Casimir bounds for Fe₆ as a sulfide-bridged prismane

Sites 1, 3, 5 are Fe²⁺ (s = 2); sites 2, 4, 6 are Fe³⁺ (s = 5/2). H = Σ J Sᵢ·Sⱼ over 12 bonds (model values, cm⁻¹):
J = 250 on 1–2, 1–6, 2–3, 2–4, 2–6, 3–4, 4–5, 4–6, 5–6
J = 50 on 1–3, 1–5, 3–5
Bound E₀, the lowest of its 27,000 energies, by splitting H into solvable pieces.

Bounds, including those in the coupled state's steps, are rounded outwards (lower ones down, upper ones up). Gaps, the slack and its shares come from the printed numbers.

If H is a sum of pieces, E₀ is at least the sum of their lowest eigenvalues. S(A) sums the spins on the sites A, so S(A)² = Σ s(s+1) + 2Σ Sᵢ·Sⱼ. Two such spins of sizes a and b, coupled to c (written a ⊗ b → c), have S(A)·S(B) = [c(c+1) − a(a+1) − b(b+1)]/2. Images are under the 6 symmetries generated by (2 6)(3 5) and (1 3)(4 6).

Minimizing each bond, E₀ ≥ −6×250×2×(5/2 + 1) − 3×50×2×(2 + 1) − 3×250×(5/2)×(5/2 + 1) = −17962.5. That would need S₂·S(1,3,4,6) = −2×7 − 2×8.75 = −31.5, below its minimum −25.

A star is a site with some of its neighbours. A linear program shares the couplings among stars:
  25 S₁·S(2,3,5,6) ≥ −25×2×(9 + 1) = −500; likewise S₃·S(1,2,4,5) and S₅·S(1,3,4,6)
  125 S₂·S(1,3,4,6) ≥ −125×(5/2)×(9 + 1) = −3125; likewise S₄·S(2,3,5,6) and S₆·S(1,2,4,5)
  100 S₁·S(2,6) ≥ −100×2×(5 + 1) = −1200; likewise S₃·S(2,4) and S₅·S(4,6)
Pairs in several pieces get their full J: 125 + 100 + 25 = 250 on 1–2; 2×25 = 50 on 1–3; 2×125 = 250 on 2–4 (and pairs equivalent by symmetry). So E₀ ≥ −3×500 − 3×3125 − 3×1200 = −14475. No weights do better: ⟨Sᵢ·Sⱼ⟩ = −6 on 1–2, 1–6, 2–3, 3–4, 4–5, 5–6; −4 on 1–3, 1–5, 3–5; −6.5 on 2–4, 2–6, 4–6 obeys all such inequalities at this energy. But it makes S(1,2,6)² = 23.5 + 2×(−2×6 − 6.5) = −13.5, below its minimum 0.

Adding triangles:
  25 S(1,2,3)² ≥ 25×(1/2)×(3/2) = 18.75; likewise S(1,5,6)² and S(3,4,5)²
  100 S(1,2,6)² ≥ 0; likewise S(2,3,4)² and S(4,5,6)²
  25 S(2,4,6)² ≥ 25×(1/2)×(3/2) = 18.75
Pairs in several pieces get their full J: 200 + 50 = 250 on 1–2, 2–4 (and pairs equivalent by symmetry). Subtract the squares' s(s+1) terms, 450×6 + 750×8.75 = 9262.5. So E₀ ≥ 3×18.75 + 18.75 − 9262.5 = −9187.5. Bicliques such as S(1,4)·S(2,3,5,6) gain nothing.

S(A)², S(B)² and S(A)·S(B) commute, so mixed pieces are solvable too, bonded or not:
  100 S₂·S(1,3,4,6) + 25 S(1,3,4,6)² is least at 5/2 ⊗ 5 → 5/2: 100×(−15) + 25×30 = −750 [3 images]
  17 S(1,2)·S(3,6) + 18.75 S(1,2)² − 8 S(3,6)² is least at 3/2 ⊗ 9/2 → 3: 17×(−8.25) + 18.75×3.75 − 8×24.75 = −267.9375 [6 images]
  −34 S(1,2)·S(4,5) + 14.25 S(1,2)² + 14.25 S(4,5)² is least at 1/2 ⊗ 1/2 → 1: −34×0.25 + 14.25×0.75 + 14.25×0.75 = 12.875 [3 images]
Pairs in several pieces get their full J: 100 + 50 + 37.5 + 28.5 + 2×17 = 250 on 1–2; 50 + 2×17 − 34 = 50 on 1–3; 2×50 − 2×16 − 2×34 = 0 on 1–4; 2×100 + 50 + 2×17 − 34 = 250 on 2–4 (and pairs equivalent by symmetry). Subtract the squares' s(s+1) terms, 300×8.75 + 300×6 = 4425. So E₀ ≥ −3×750 − 6×267.9375 + 3×12.875 − 4425 = −8244.

Any state's mean energy bounds E₀ from above. A collinear state with 2, 5 down frustrates 1–3, 1–6, 3–4, 4–6 and gives −2×1562.5 − 4×1250 − 2×200 + 200 + 2×1250 + 1562.5 = −4262.5. In a coupled state Sᵢ acts as gᵢS(A) (projection theorem), with g = 1 at first. Joining A to B adds the energy K times the product S(A)·S(B), where K = Σ J gᵢgⱼ over the bonds between them:
  Align S(1,4) to 9/2: g = 4/9 for s = 2 and 5/9 for s = 5/2.
  Align S(2,5) to 9/2: g = 4/9 for s = 2 and 5/9 for s = 5/2.
  Align S(3,6) to 9/2: g = 4/9 for s = 2 and 5/9 for s = 5/2.
  S(1,4) with S(3,6), 9/2 ⊗ 9/2 → 5: product (30 − 24.75 − 24.75)/2 = −9.75, K = 50×(4/9)×(4/9) + 2×250×(4/9)×(5/9) + 250×(5/9)×(5/9) = 17050/81, energy < −2052.3; g scales by 1/2 and 1/2.
  S(1,3,4,6) with S(2,5), 5 ⊗ 9/2 → 1/2: product (0.75 − 30 − 24.75)/2 = −27, K = 2×250×(2/9)×(5/9) + 2×50×(2/9)×(4/9) + 2×250×(5/18)×(5/9) + 2×250×(5/18)×(4/9) = 17050/81, energy −17050/3.
So E₀ ≤ −2052.3 − 17050/3 < −7735.6, with S = 1/2.

method | certified E₀ | relative gap to −7803.1
12 bonds | ≥ −17962.5 | 130%
+ 66 stars | ≥ −14475.0 | 86%
+ 8 triangles | ≥ −9187.5 | 18%
+ 30 bicliques | ≥ −9187.5 | 18%
12 pieces as above | ≥ −8244.0 | 5.7%
best mixed pieces found (<0.1 s) | ≥ −8239.8 | 5.6%
SDP, ⟨O†O⟩ ≥ 0 for O linear in the spins (4 moments, <0.1 s) | ≥ −9165.6 | 17%
SDP, O quadratic (30 moments, <0.1 s) | ≥ −7904.2 | 1.3%
collinear | ≤ −4262.5 | 45%
coupled | ≤ −7735.6 | 0.87%
diagonalization (blocks ≤ 416, 0.3 s) | −7803.2 to −7803.1 | 0

Uncertified ⟨Sᵢ·Sⱼ⟩, averaged over images, in one of the degenerate ground states (coupled state in brackets): −3.20 (−3.02) on 1–2, −2.12 (−2.42) on 1–3, −3.58 (−3.78) on 2–4. The last split's slack, −7803.1 + 8244 = 440.9, divides among its pieces by how far their means in that state (from unrounded correlations) exceed their minima:
piece | mean | minimum | share with images
−34 S(1,2)·S(4,5) + 14.25 S(1,2)² + 14.25 S(4,5)² | 102 | 12.875 | 61%
17 S(1,2)·S(3,6) + 18.75 S(1,2)² − 8 S(3,6)² | −244.8 | −267.9375 | 31%
100 S₂·S(1,3,4,6) + 25 S(1,3,4,6)² | −738.3 | −750 | 8%

Diagonalization finds S = 1/2 for the ground state. It puts other total spins, led by 3/2, above −7564.9, so at least 238.2 cm⁻¹ higher.